Random isotopes in a harmonic Cairo pentagonal lattice: the zero-point energy

Atoms of mass 1 on the infinite Cairo pentagonal lattice have one displacement x each. An A site (1/3 of all) has 4 AB bonds, and a B site has 2 AB bonds and 1 BB bond. A bond costs ½K(x_i − x_j)², with K = 2 (AB) and 1 (BB). Independently, with probability 1/2, each B atom has its mass multiplied by 4.
Bound the quantum ground-state energy per atom, e, with ħ = 1.

Bounds and ranges, including those in percent, are rounded outwards (lower ends down, upper ends up). Gaps and other percentages come from the printed bounds.

Let ξ = 1 or 1/4 be the factor on a B atom's inverse mass, so that ξ_k = ⟨ξᵏ⟩ = 5/8, 17/32, 65/128, 257/512. With D the force-constant matrix in mass-weighted coordinates, e = ½ tr √D per atom. This is 1.15638 to 1.15643 if every ξ = 1, and 0.80649 to 0.80653 if every ξ = 1/4. It is jointly concave in the ξ's and, as a trace norm, jointly convex in their square roots. By Jensen's inequality, the uniform crystal with ξ = 5/8 gives e ≤ 1.0087, and that with ξ = 9/16 = ⟨√ξ⟩² gives e ≥ 0.9801. With Φ the force constants, D has the spectrum of D′ = √Φ M⁻¹ √Φ, which is linear in the ξ's. Raising one ξ lowers D′^(−1/2), and with it the slope of e in any other, so e is also concave in the probability. Two pure domains thus give e ≥ 1/2 × 1.15638 + 1/2 × 0.80649 ≥ 0.9814.

At most μ₀ = 1 mode per atom can have ω > 0. The moments μ_k = tr Dᵏ per atom are sums over closed walks on the atoms. Staying has the weight 8/m on A and 5/m on B, and stepping along a bond −K/m. Using one B atom j times brings a factor ξ_j:
μ₁ = 8/3 + (10/3)ξ₁ = 19/4
μ₂ = 64/3 + (32/3)ξ₁ + (50/3)ξ₂ + (2/3)ξ₁² = 3563/96
μ₃ = 512/3 + 128ξ₁ + 80ξ₂ + (250/3)ξ₃ + 10ξ₁ξ₂ = 43367/128
μ₄ = 4096/3 + (4096/3)ξ₁ + (2816/3)ξ₂ + 128ξ₁² + (1600/3)ξ₃ + (64/3)ξ₁ξ₂ + (1250/3)ξ₄ + (200/3)ξ₁ξ₃ + 34ξ₂² = 5045993/1536

Now 2e sums ω over the modes, and μ_k sums ω²ᵏ. By Hölder's inequality, e ≤ ½√(μ₀μ₁) ≤ 1.0898 and e ≥ ½√(μ₁³/μ₂) ≥ 0.8496. Polynomials that are nonnegative for ω ≥ 0 and have no odd power beyond ω, summed over the modes, do better:
(ω − 1.5)²(ω − 3)²(ω² + 9ω + 24.75) = ω⁶ − 27ω⁴ + 379.6875ω² − 820.125ω + 501.1875 ≥ 0, so 1640.25e ≤ 501.1875μ₀ + 379.6875μ₁ − 27μ₂ + μ₃, or e ≤ 1.0008.
ω(ω − 2)²(ω − 3)²(31ω³ + 310ω² + 1111ω + 1500) = 31ω⁸ − 842ω⁶ + 8623ω⁴ − 50004ω² + 54000ω ≥ 0, so 108000e ≥ 50004μ₁ − 8623μ₂ + 842μ₃ − 31μ₄, or e ≥ 0.9343.

Such polynomials with n double roots need the moments up to μ_2n, and the best roots are Gauss nodes. The moments are exact, from an expansion in the fluctuations of ξ with the listed number of terms.
n | μ_2n/μ_(2n−1) | terms | e ≥ | e ≤ | gap/upper bound | seconds from n − 1 to n
2 | 9.70 | 87 | 0.940 | 0.999 | 5.9% | 0.003
3 | 10.2 | 312 | 0.9624 | 0.9876 | 2.6% | 0.003
4 | 10.4 | 1081 | 0.9746 | 0.9847 | 1.0% | 0.005
5 | 10.5 | 3582 | 0.9775 | 0.9836 | 0.62% | 0.01
6 | 10.7 | 11704 | 0.9792 | 0.9831 | 0.40% | 0.04
8 | 10.8 | 116915 | 0.98074 | 0.98246 | 0.18% | 0.4
10 | 11.0 | 1119856 | 0.98134 | 0.98228 | 0.096% | 6
11 | 11.0 | 3432794 | 0.98151 | 0.98222 | 0.072% | 21
In all, 0.98151 ≤ e ≤ 0.98222.

The random mixture lies 0.003% to 0.080% above two pure domains, so zero-point motion strictly favours demixing. At other probabilities, with n = 10 or the domains for the lower bound:
probability | μ₁ | μ₂ | e ≥ | e ≤ | excess over domains
0.1 | 5.75 | 46.875 | 1.12139 (domains) | 1.12180 | at most 0.037%
0.25 | 5.375 | 16589/384 | 1.06890 (domains) | 1.06958 | at most 0.063%
0.75 | 4.125 | 11933/384 | 0.89396 (domains) | 0.89466 | at most 0.079%
0.9 | 3.75 | 27.475 | 0.84147 (domains) | 0.84194 | at most 0.055%